Ground-state bootstrap of coupled anharmonic modes

On the whole of ℝ², with ħ = 1, H = ½(p_x² + p_y²) + V and
  V = 2x² + x⁴ − 2y² + 0.5y⁴ − 0.5xy + 0.5xy².
Bound the ground energy E₀ on both sides.

Bounds, including derived ones, are rounded outwards (lower ones down, upper ones up). Widths, growth factors and percentages come from the printed numbers.

The partial derivatives of V are
  V_x = 4x³ + 0.5y² + 4x − 0.5y
  V_y = 2y³ + xy − 0.5x − 4y
Stationarity, ⟨[H, O]⟩ = 0, gives
  O = xp_x: ⟨p_x²⟩ = 4⟨x⁴⟩ + 0.5⟨xy²⟩ + 4⟨x²⟩ − 0.5⟨xy⟩
  O = yp_y: ⟨p_y²⟩ = 2⟨y⁴⟩ + ⟨xy²⟩ − 0.5⟨xy⟩ − 4⟨y²⟩
  O = p_x: 4⟨x³⟩ + 0.5⟨y²⟩ + 4⟨x⟩ − 0.5⟨y⟩ = 0
  O = p_y: 2⟨y³⟩ + ⟨xy⟩ − 0.5⟨x⟩ − 4⟨y⟩ = 0
So E₀ = ⟨ε⟩, with ε = 3x⁴ + 1.5y⁴ + 1.25xy² + 4x² − xy − 4y².

Every state has ⟨O†O⟩ ≥ 0, and the ground state also has ⟨O†[H, O]⟩ ≥ 0, as O cannot lower its energy. For O = ∂_x + W, with a polynomial W, these are ⟨P⟩ ≥ 0 and ⟨N⟩ ≥ 0, where
  P = xV_x + W² − W_x, N = ½V_xx − 2WV_x + 0.5|∇W|², and likewise in the other variables.

From below:
  O = ∂_x + 2.2x − 0.2y − 0.3x² + 0.2y²: P₁ = 4.09x⁴ − 0.12x²y² + 0.04y⁴ − 1.32x³ + 0.12x²y + 1.38xy² − 0.08y³ + 8.84x² − 1.38xy + 0.04y² + 0.6x − 2.2
  O = ∂_y + 0.2 − 0.3x + 0.2y − 0.2x² − 0.1y²: P₂ = 0.04x⁴ + 0.04x²y² + 2.01y⁴ + 0.12x³ − 0.08x²y + 1.06xy² − 0.04y³ + 0.01x² − 0.62xy − 4y² − 0.12x + 0.28y − 0.16
  ε − 0.5P₁ − 0.5P₂ = 0.935x⁴ + 0.04x²y² + 0.475y⁴ + 0.6x³ − 0.02x²y + 0.03xy² + 0.06y³ − 0.425x² − 2.02y² − 0.24x − 0.14y + 1.18
This equals −1.1 + vᵀGv, where the positive pivots of G's Gaussian elimination show that it is a sum of squares:
  v = (y², x², y, x, 1), G = [0.475, 0.02, 0.03, 0.015, −1.014; 0.02, 0.935, −0.01, 0.3, −0.2782; 0.03, −0.01, 0.008, 0, −0.07; 0.015, 0.3, 0, 0.1314, −0.12; −1.014, −0.2782, −0.07, −0.12, 2.28], pivots ≈ 0.48, 0.93, 0.0060, 0.034, 0.041
Hence E₀ ≥ −1.1.

From above:
  O = ∂_x + 2.7x: N₃ = −21.6x⁴ − 2.7xy² − 15.6x² + 2.7xy + 5.645
  O = ∂_y + 1.1y: N₄ = −4.4y⁴ − 2.2xy² + 1.1xy + 11.8y² + 0.5x − 1.395
  −ε − 0.21N₃ − 0.35N₄ + 0.01V_y = 1.536x⁴ + 0.04y⁴ + 0.087xy² + 0.02y³ − 0.724x² + 0.058xy − 0.13y² − 0.18x − 0.04y − 0.6972
This equals −0.96 + vᵀGv:
  v = (y², x², y, x, 1), G = [0.04, 0, 0.01, 0.0435, −0.07; 0, 1.536, 0, 0, −0.42; 0.01, 0, 0.01, 0.029, −0.02; 0.0435, 0, 0.029, 0.116, −0.09; −0.07, −0.42, −0.02, −0.09, 0.2628], pivots ≈ 0.040, 1.5, 0.0075, 0.025, 0.022
Hence E₀ ≤ 0.96.

Give weight 1 to x and y and weight 2 to each momentum. Both conditions, for all O up to a total weight, and stationarity, for products of two such O, form a semidefinite program in the moments. Its least and greatest ⟨H⟩ bound E₀, and its duals are checked exactly. The width between the bounds is relative to the zero-point energy, E₀ − min V ≈ 2.54.

constraints | free moments | lower | upper | width | seconds
⟨V⟩ with position moments only | 14 | −2.3734 | none | — | 0.01
weight 2, without ⟨O†[H, O]⟩ ≥ 0 | 11 | −1.02 | none | — | 0.02
weight 2 (8 operators) | 17 | −1.02 | 0.82 | 0.72 | 0.03
weight 3 (16 operators) | 35 | 0.04 | 0.64 | 0.24 | 0.1
weight 4 (30 operators) | 52 | 0.1663 | 0.37 | 0.080 | 0.5
weight 5 (50 operators) | 85 | 0.17113 | 0.190 | 0.0074 | 2
weight 6 (80 operators) | 115 | 0.1712733 | 0.171315 | 1.6×10⁻⁵ | 13
weight 7 (120 operators) | 167 | 0.17127579 | 0.17127589 | 3.9×10⁻⁸ | 64

Trial states give E₀ ≤ 0.211 (Hartree product) and E₀ ≤ 0.17127584 (44 oscillator states a variable). The bootstrap's upper bound passes the first at weight 5.

With constraints left out at weight 5, each bound's distance from the opposite end of the best interval, [0.17127579, 0.17127584], grows by the factor in brackets:

restriction | lower | upper
no product of two momenta | 0.1674 (×27) | 0.36 (×10)
no O above weight 2 mixes variables | 0.1693 (×14) | 0.35 (×9.5)
⟨O†O⟩ only to weight 4 | 0.1702 (×7.4) | 0.243 (×3.8)
no O of weight 5 acts on x | 0.17105 (×1.5) | 0.29 (×6.3)
no O of weight 5 acts on y | 0.1676 (×25) | 0.36 (×10)

The same constraints bound other means. The further columns are uncertified.

mean of | certified at weight 5 | a loose optimum at weight 2, without ⟨O†[H, O]⟩ ≥ 0 | Hartree product state
x | [−0.196, −0.182] | −0.16 | −0.20
y | [−0.90, −0.75] | −0.032 | −0.96
x² | [0.2389, 0.2424] | 0.26 | 0.24
y² | [1.590, 1.631] | 2.13 | 1.62
xy | [0.230, 0.255] | 0.20 | 0.19
x⁴ | [0.1578, 0.1616] | 0.091 | 0.15
p_x² | [1.2864, 1.2896] | 1.14 | 1.29

The variance of y is at least 0.78, so the dipole sum rule makes its polarizability at least 4 × 0.78² ≥ 2.433. A Gaussian with variances 0.19 and 0.2, centred at (−0.23, −1.3), gives E₀ ≤ 0.296, above the best upper bound by 4.9% of the zero-point energy. The harmonic approximation min V + ½Σω, with min V ≈ −2.373 and ω ≈ 2.24, 3.19, gives 0.342, which is provably too high.